A lower bound from overlapping impurity models for a 10-site piece of the triangular lattice in the Hubbard model

The sites, with one orbital each, lie on a triangular grid:

 1   2
   3   4   5
 6       7   8
   9  10

The 14 nearest-neighbour bonds are 1–2–3–4–5, 7–8, 9–10, 1–3, 2–4, 3–6, 4–7, 5–7, 5–8, 6–9 and 7–10. The Hamiltonian is H = −t Σ hᵢⱼ + U Σ nᵢ↑nᵢ↓, where hᵢⱼ = Σσ (c†ᵢσ cⱼσ + h.c.) hops along a bond. Here t = 1 and U = 2, so energies are in units of t.

We bound E₀, the lowest energy of this finite lattice model with 11 electrons, by writing H as small impurity models plus free electrons.

Bounds are rounded outwards (lower ones down, upper ones up). Gaps and their percentages come from the printed numbers.

The one-electron levels are −3.129, −2.170, −1.449, −0.311, 0, 0.737, 1, 1.481, 1.611 and 2.230, so 11 free electrons leave an open shell, with one in the orbital at 0.737. The best determinant found gives −7.374 and a Lanczos vector of spin 1/2 over 52,920 determinants gives E₀ ≤ −7.932. The difference, 0.558, serves as the correlation energy.

Let P be the spin-summed density matrix of free electrons at a temperature τ. For τ = 0.3, the best of seven tried for single sites, the chemical potential is 0.59 and the occupations, each rounded from its full value, are over 1.99 (×3), 1.91, 1.76, 0.76, 0.41, 0.10, 0.06 and 0.01. In P, site i is tied to just one other orbital, its bath fᵢ ∝ Σ Pᵢⱼcⱼ over j ≠ i. Since 2n↑n↓ = (n − 1)² + (n − 1), we take from H, for each site, the two-orbital piece (nᵢ − 1)² − vΣσ(c†ᵢσfᵢσ + h.c.) + a(nᵢ − 1) + b(Σσ f†ᵢσfᵢσ − 1), with fᵢ normalized. What remains has no interaction, and the lowest energies of all the parts add up to a lower bound, although the fᵢ overlap. A piece's lowest energy is taken over all electron numbers. Below, fᵢ is row i of 100P, rounded and without its smallest entries, for the first of the equivalent sites; v, a and b are tuned; and the slack is the piece's mean in the symmetry-averaged trial state less its bound.

sites | fᵢ ∝ | v | a | b | energy ≥ | slack
1, 8 | 52c₂ + 40c₃ − 31c₄ + 22c₈ − 15c₆ + 11c₁₀ − 9c₅ − 5c₉ − 4c₇ | 0.34 | −0.62 | −0.19 | −0.3734 | 0.061
2, 5 | 52c₁ + 42c₄ + 38c₃ − 22c₆ − 9c₈ − 8c₅ − 6c₇ + 4c₁₀ | 0.52 | −0.46 | −0.43 | −0.6561 | 0.091
3, 7 | 57c₆ + 40c₁ + 38c₂ + 35c₄ − 13c₁₀ − 6c₅ − 4c₈ − 4c₉ | 0.58 | −0.49 | −0.5 | −0.7641 | 0.095
4 | 42c₂ + 42c₅ + 35c₃ + 35c₇ − 31c₁ − 31c₈ − 9c₉ − 4c₆ − 4c₁₀ | 0.5 | −0.16 | 0.29 | −0.6533 | 0.075
6, 10 | 57c₃ + 57c₉ − 22c₂ − 18c₁₀ − 15c₁ − 13c₇ + 11c₈ − 4c₄ + 4c₅ | 0.47 | −0.38 | 0.04 | −0.5952 | 0.057
9 | 57c₆ + 57c₁₀ − 9c₄ − 5c₁ − 5c₈ − 4c₃ − 4c₇ | 0.42 | −0.76 | −0.29 | −0.5217 | 0.106

The 10 pieces add up to at least −5.9526. H's one-body matrix less theirs has eigenvalues e = −1.1696, −0.00005, 0.1135, 1.0236, 1.0273, 1.0290, 1.0309, 1.1465, 1.1604 and 1.6184, and the remainder is Σ e(n − 1) over those orbitals, plus (U/2)(11 − 10) = 1. With 11 electrons Σ e(n − 1) is at least −3.962, so E₀ ≥ 1 − 3.962 − 5.9526 = −8.9146. The 10 pieces' slacks add up to 0.789, which is 80% of the 0.9826 between this and the upper bound.

With P unrounded, τ sets how far the baths reach. A piece can also be a bond with its baths (orthogonalized to it and each other), any one-body terms and tuned shares of U. Each bound is found and verified in about 0.1 s for sites and 0.6 s for bonds, and gaps are shares of the correlation energy.

τ | neighbours' share of Σ Pᵢⱼ², i ≠ j | E₀ ≥ from 10 sites | gap | E₀ ≥ from 14 bonds | gap
0.1 | 80% | −9.047 | 200% | −8.449 | 93%
0.2 | 82% | −8.908 | 175% | −8.426 | 89%
0.3 | 85% | −8.895 | 173% | −8.421 | 88%
0.5 | 92% | −8.901 | 174% | −8.413 | 86%
0.7 | 95% | −8.910 | 175% | −8.427 | 89%
1 | 98% | −8.909 | 175% | −8.464 | 95%
2 | 99.6% | −8.968 | 186% | −8.538 | 109%

At τ = 0.5, the 21 connected triples with their baths (up to six orbitals, 41 s) give E₀ ≥ −8.145, a gap of 38%. Without baths, the bounds and gaps are −11.313 (606%) for sites, −10.503 (461%) for bonds, −9.339 (252%) for triples and −8.703 (138%) for connected sets of four. At best, −8.145 ≤ E₀ ≤ −7.932. At other U, the best of those temperatures give:

U | best determinant | E₀ ≤ | τ | E₀ ≥ from sites | gap | τ | E₀ ≥ from bonds | gap
0.5 | −11.8602 | −11.8951 | 0.2 | −12.1333 | 683% | 0.1 | −11.9745 | 228%
1 | −10.350 | −10.491 | 0.2 | −10.965 | 336% | 0.1 | −10.690 | 141%
4 | −2.517 | −3.738 | 1 | −5.417 | 138% | 0.7 | −4.635 | 73%
8 | 3.544 | 2.327 | 1 | −0.148 | 203% | 2 | 0.962 | 112%